Two-sided Dirac bounds for a muon bound to a uniformly charged S nucleus

In the continuum in three dimensions (ħ = c = 1, unit mass), the radial Dirac equations are G′ + κG/r = (1 + E − V)F and F′ − κF/r = (1 − E + V)G, with V = −0.117(3 − r²/4.41)/4.2 for r < 2.1 and −0.117/r beyond. This models a fixed nucleus with Z = 16, with rounded parameters and no other forces, and mc² is taken as 105.7 MeV. Bound the lowest level above −1 for κ = −1 (1s1/2), κ = −2 (2p3/2) and κ = 1 (2p1/2). Errors are relative to the binding energy 1 − E.

Bounds are rounded outwards (lower ones down, upper ones up). Errors come from the printed numbers.

Eliminating F shows that Q = ∫[(G′ + κG/r)²/(1 + E − V) + (1 − E + V)G²] dr vanishes on an eigenfunction. Its denominator is positive for E > −1, as V ≤ 0. Completing the square with any guess y(r) for −F/G gives Q ≥ ∫(1 + y²)(L − E)G² dr, where L = V + (1 − y² + y′ − 2κy/r)/(1 + y²). So E ≥ inf L. Since Q falls as E rises, any G with Q < 0 at a trial energy under 1 puts a level below it (Talman's minimax). Averages are taken in G². From a simple start, and with coefficients from convex optimization, each step adds the term that does best and can be rounded and proved in interval arithmetic, with near ties going to the shorter formula. A few of the others, picked by rank, are compared with it, using unrounded and uncertified optima. The tables give L at a few radii, the lower bound's error, and the time to round and prove it. Errors are measured from the middle of a validated node count's interval.

Take κ = −1 (1s1/2). As V ≥ −0.117/r, E ≥ √(1 − 0.117²) ≥ 0.99313 (3.7%).
1. With y = 0.0587, L = V + (0.99655431 + 0.1174/r)/1.00344569 ≥ 0.99313, tightest at r ≈ 2.1.
A node count gives 0.99337251 < E < 0.99337252.
step | L(2) | L(5.9) | L(12) | L(21) | L(40) | error | time
1 | 0.99333 | 0.99313 | 0.99313 | 0.99313 | 0.99313 | 3.7% | 10 ms
G = r e^(−0.11r) has ⟨V⟩ ≈ −0.01264242 and ⟨0.11²/(1.99339 − V)⟩ ≈ 0.00603196, whose sum is below −0.00661, so E ≤ 0.99339 (0.26%). G = r^1.05 e^(−0.118r) has ⟨V⟩ ≈ −0.012937294 and ⟨(0.05/r − 0.118)²/(1.9933745 − V)⟩ ≈ 0.006311764, whose sum is below −0.0066255, so E ≤ 0.9933745 (0.030%). The Schrödinger equation gives about 0.9933894, rest mass included, which these bounds exclude even without the node count.

Take κ = −2 (2p3/2). As V ≥ −0.117/r, E ≥ √(1 − (0.117/2)²) ≥ 0.998287408 (0.0023%).
1. With y = 0.0292751, y′ + 4y/r = 0.1171004/r and L ≥ 0.998287404, tightest at r = ∞.
A node count gives 0.9982874473 < E < 0.9982874474.
step | L(10) | L(24) | L(40) | L(62) | L(100) | error | time
1 | 0.998287418 | 0.998287410 | 0.998287408 | 0.998287407 | 0.998287406 | 0.0025% | 20 ms
G = r² e^(−0.059r) has ⟨V⟩ ≈ −0.00345145974 and ⟨0.059²/(1.99828753 − V)⟩ ≈ 0.00173898967, whose sum is below −0.00171247, so E ≤ 0.99828753 (0.0048%).

Take κ = 1 (2p1/2).
1. With y = −1.44/r + 0.0284, y′ − 2y/r = 4.32/r² − 0.0568/r and L ≥ 0.998235, tightest at r ≈ 34.
2. Adding r/(25 + r²) removes 96% of the error. That gain would be 99% as large with r/(2 + r). With y = −1.441/r + 0.02926 − 0.0527r/(25 + r²), y′ − 2y/r = 4.323/r² − 0.05852/r + 0.0527(25 + 3r²)/(25 + r²)² and L ≥ 0.99828, tightest at r ≈ 41.
3. Adding r e^(−0.5r) removes 69% of the error. That gain would be 87% as large with r/(2 + r). With y = −1.44/r + 0.029276 − 0.05505r/(25 + r²) − 0.00247r e^(−0.5r), y′ − 2y/r = 4.32/r² − 0.058552/r + 0.05505(25 + 3r²)/(25 + r²)² + 0.001235(2 + r)e^(−0.5r) and L ≥ 0.99828114, tightest at r ≈ 7.2, 18 and 44.
A node count gives 0.9982816419 < E < 0.9982816420.
step | L(10) | L(24) | L(40) | L(62) | L(100) | error | time
1 | 0.998951 | 0.998258 | 0.998239 | 0.998267 | 0.998302 | 2.7% | 70 ms
2 | 0.9982840 | 0.9982812 | 0.9982801 | 0.9982808 | 0.9982826 | 0.096% | 0.3 s
3 | 0.99828527 | 0.99828147 | 0.99828117 | 0.99828143 | 0.99828252 | 0.029% | 0.3 s
G = r² e^(−0.059r) has ⟨V⟩ ≈ −0.00345145974 and ⟨(3/r − 0.059)²/(1.99828169 − V)⟩ ≈ 0.00173314150, whose sum is below −0.00171831, so E ≤ 0.99828169 (0.0028%). G = r^1.99 e^(−0.0586r) has ⟨V⟩ ≈ −0.003445284845 and ⟨(2.99/r − 0.0586)²/(1.99828165 − V)⟩ ≈ 0.001726932513, whose sum is below −0.00171835, so E ≤ 0.99828165 (0.00047%).

Without the node counts, the best bounds above put E(−2) − E(−1) between 0.519 and 0.546 MeV, and E(1) − E(−2) between −0.000676 and −0.000608 MeV, which fixes the sign of this spin–orbit splitting.